Relaxation rate of a birth–death process with stimulated and spontaneous emission

A count n = 0, 1, 2, … rises by one at rate b(n) = n(n − 1) + 6(n + 1) (pairwise autocatalysis + stimulated and spontaneous emission) and falls by one at rate d(n) = 2n(n − 1) + 4 min(n, 4) (pairwise competition + service). Bound the generator's gap Δ, with no cut-off on n.

Bounds are rounded outwards (lower ones down, upper ones up), and the constant B in Hardy's inequality is rounded up. Percentages come from the printed bounds.

For any observable f, the differences f(n+1) − f(n) decay under a tridiagonal matrix whose row n is −d(n), a(n) = b(n) + d(n+1), −b(n+1). Constants drop out, so its lowest level is Δ. A positive trial vector with successive ratios v(n) gives Chen's Barta-type bound Δ ≥ inf κ(n), κ = a(n) − d(n)/v(n−1) − b(n+1)v(n).
With v = 1, κ = 2n − 6 for n ≥ 4, and runs −2, 0, 2, 4, 2, 4, …. Its least value is at n = 0, and gives no bound.

From π(n+1)/π(n) = b(n)/d(n+1), the equilibrium π runs 0.117, 0.175, 0.175, 0.146, 0.109, 0.082, 0.060, 0.044, 0.031, 0.021, 0.014, 0.0094, 0.0061, 0.0039, 0.0025, …, with median 3. Hardy's inequality gives Δ ≥ 1/(4B), where B is the largest product of a tail's probability and the resistance Σ1/(πb) between it and the median. From the unrounded π, the largest on each side are 0.1167 × 2.189 for n ≤ 0 and 0.1956 × 0.6636 for n ≥ 6. So Δ ≥ 1/(4 × 0.256) ≥ 0.976.

To force κ ≥ x, take p(n) = b(n+1)v(n) from the pivots p(n) = a(n) − x − b(n)d(n)/p(n−1):
n | b | d | a | p at x = 3.61, rounded down | at 3.63, up
0 | 6 | 0 | 10 | 6.39 | 6.37
1 | 12 | 4 | 24 | 12.87 | 12.84
2 | 20 | 12 | 44 | 21.74 | 21.68
3 | 30 | 24 | 70 | 33.27 | 33.16
4 | 42 | 40 | 98 | 43.89 | 43.71
5 | 56 | 56 | 132 | 56.93 | 56.63
6 | 72 | 76 | 172 | 72.27 | 71.75
7 | 90 | 100 | 218 | 89.85 | 88.94
8 | 110 | 128 | 270 | 109.6 | 108.1
9 | 132 | 160 | 328 | 131.6 | 129
10 | 156 | 196 | 392 | 156 | 151.4
11 | 182 | 236 | 462 | 183 | 174.7
12 | 210 | 280 | 538 | 213 | 197.8
13 | 240 | 328 | 620 | 246.8 | 218.4
14 | 272 | 380 | 708 | 285.5 | 231.2
15 | 306 | 436 | 802 | 331 | 221.4
16 | 342 | 496 | 902 | 385.9 | 132.2
17 | 380 | 560 | 1008 | – | −605.3
As p(16) ≥ b(17), continue with v = 1. Then κ(17 + j) − 3.61 ≥ 2j + 24.39 ≥ 0, so Δ ≥ 3.61. The pivot −605.3 shows that a finite block has a level at or below 3.63, so Δ ≤ 3.63.

The same two tests, with x optimized:
pivots kept | tail v | Δ ≥ | Δ ≤ | width over the best upper bound | seconds
4 | 1 | 1.81 | 5.24 | 95% | 0.03
8 | 1 | 3.01 | 4.05 | 29% | 0.02
12 | 1 | 3.552 | 3.712 | 4.4% | 0.03
16 | 1 | 3.6126 | 3.635 | 0.62% | 0.03
20 | 1 | 3.61872 | 3.6215 | 0.077% | 0.03
24 | 1 | 3.61930 | 3.61963 | 0.0091% | 0.03
28 | 1 | 3.61936 | 3.61940 | 0.0011% | 0.03

So 3.61936 ≤ Δ ≤ 3.61940, a width of 0.0011% of the upper bound. Hardy reaches 27% of that bound. The test function n has ⟨b⟩/Var n ≈ 42.5/8.19, about 1.43 times that bound (uncertified).